A waveguide of width 3 with two bulges

x | 0 | 1 | 5 | 6 | 8 | 10 | 14 | 20 | 22
ceiling | 3 | 1 | 3 | 3 | 4 | 3 | 4 | 4 | 3
floor | 0 | 0 | 0 | 0 | 0 | 0 | 0 | 0 | 0

Two hard walls run straight between these heights, and level beyond them. Bound the eigenvalues λₙ of −∇² below the continuum.

Bounds are rounded outwards (lower ones down, upper ones up), and all levels with the potential V are rounded down. Gaps and percentages come from the printed numbers.

The continuum's edge is π²/9 = 1.096623. A cross-section of width w costs at least V = π²/w², so the lowest level of −f″ + Vf is a lower bound. Trial states f(x) times the local transverse ground state instead see W = V + (π²(a² + ab + b²)/3 + (a − b)²/4)/w², where a and b are the floor's and ceiling's slopes. So every level of −f″ + Wf is an upper bound (Born–Huang).

x | w | a, b | Ww²
0 to 1 | 3 to 1 | 0, −2 | 7π²/3 + 1 = 24.03
1 to 5 | 1 to 3 | 0, 1/2 | 13π²/12 + 1/16 = 10.75
5 to 6 | 3 | 0, 0 | π² = 9.870
6 to 8 | 3 to 4 | 0, 1/2 | 13π²/12 + 1/16 = 10.75
8 to 10 | 4 to 3 | 0, −1/2 | 13π²/12 + 1/16 = 10.75
10 to 14 | 3 to 4 | 0, 1/4 | 49π²/48 + 1/64 = 10.09
14 to 20 | 4 | 0, 0 | π² = 9.870
20 to 22 | 4 to 3 | 0, −1/2 | 13π²/12 + 1/16 = 10.75

At the energy edge − κ², the solution that decays on the left starts with f′/f = κ. By Sturm, a level lies lower exactly if f has a node or ends with f′/f < −κ. In unit steps, integrate with each step's least V at κ = 0.65, and with its largest W at κ = 0.62. The integration carries unrounded values.

to x | w there | least V | f′/f | largest W | f′/f
1 | 1 | 1.097 | 0.650 | 24.029 | 4.8
2 | 3/2 | 4.386 | 1.887 | 10.755 | 3.171
3 | 2 | 2.467 | 1.371 | 4.780 | 2.033
4 | 5/2 | 1.579 | 1.004 | 2.689 | 1.437
5 | 3 | 1.097 | 0.731 | 1.721 | 1.053
6 | 3 | 1.097 | 0.671 | 1.097 | 0.720
7 | 7/2 | 0.806 | 0.485 | 1.195 | 0.701
8 | 4 | 0.617 | 0.286 | 0.878 | 0.516
9 | 7/2 | 0.617 | 0.176 | 0.878 | 0.452
10 | 3 | 0.806 | 0.258 | 1.195 | 0.625
11 | 13/4 | 0.934 | 0.402 | 1.121 | 0.635
12 | 7/2 | 0.806 | 0.381 | 0.955 | 0.542
13 | 15/4 | 0.702 | 0.297 | 0.824 | 0.426
14 | 4 | 0.617 | 0.183 | 0.718 | 0.303
15 | 4 | 0.617 | 0.105 | 0.617 | 0.156
16 | 4 | 0.617 | 0.042 | 0.617 | 0.049
17 | 4 | 0.617 | −0.016 | 0.617 | −0.047
18 | 4 | 0.617 | −0.075 | 0.617 | −0.153
19 | 4 | 0.617 | −0.145 | 0.617 | −0.299
20 | 4 | 0.617 | −0.238 | 0.617 | −0.574
21 | 7/2 | 0.617 | −0.392 | 0.878 | −0.915
22 | 3 | 0.806 | −0.425 | 1.195 | −2.388

The first ends above −0.65 with no node, so no level is below 0.6741. The second ends below −0.62, so λ₁ ≤ 0.7123. These and finer steps give these levels, where with V only the first is a bound:

step | levels with V | with W
1 | 0.6772, 0.8130, 0.9027, 1.09304 | 0.7092, 0.9410
1/4 | 0.6865, 0.8552, 0.9488 | 0.6989, 0.9048, 1.0436
1/32 | 0.6893, 0.8669, 0.9658 | 0.6962, 0.8944, 1.0224

Cutting off a lead 1.5 widths down with a Robin wall of coefficient κ leaves a tail that costs at least its threshold minus κ². So λₙ is at least the smaller of that and the cut region's n-th level, which finite elements bound by Lehmann–Goerisch. The same functions, with tails that decay at the rate κ, give upper bounds. Binding is the edge minus the upper bound.

n | κ | lower | upper | binding/edge | gap/binding
1 | 0.634 | 0.694465 | 0.694467 | 36.7% | 0.00050%
2 | 0.4582 | 0.886618 | 0.886621 | 19.1% | 0.0014%
3 | 0.3116 | 0.999463 | 0.999466 | 8.86% | 0.0031%

Neumann cuts at x = 0 and 22 leave level 4 at or above 1.165, so exactly three levels lie below the edge. Of the binding energies of the first three, in steps of 1/32, V gives 101%, 109% and 135%, and W gives 100%, 96% and 76%.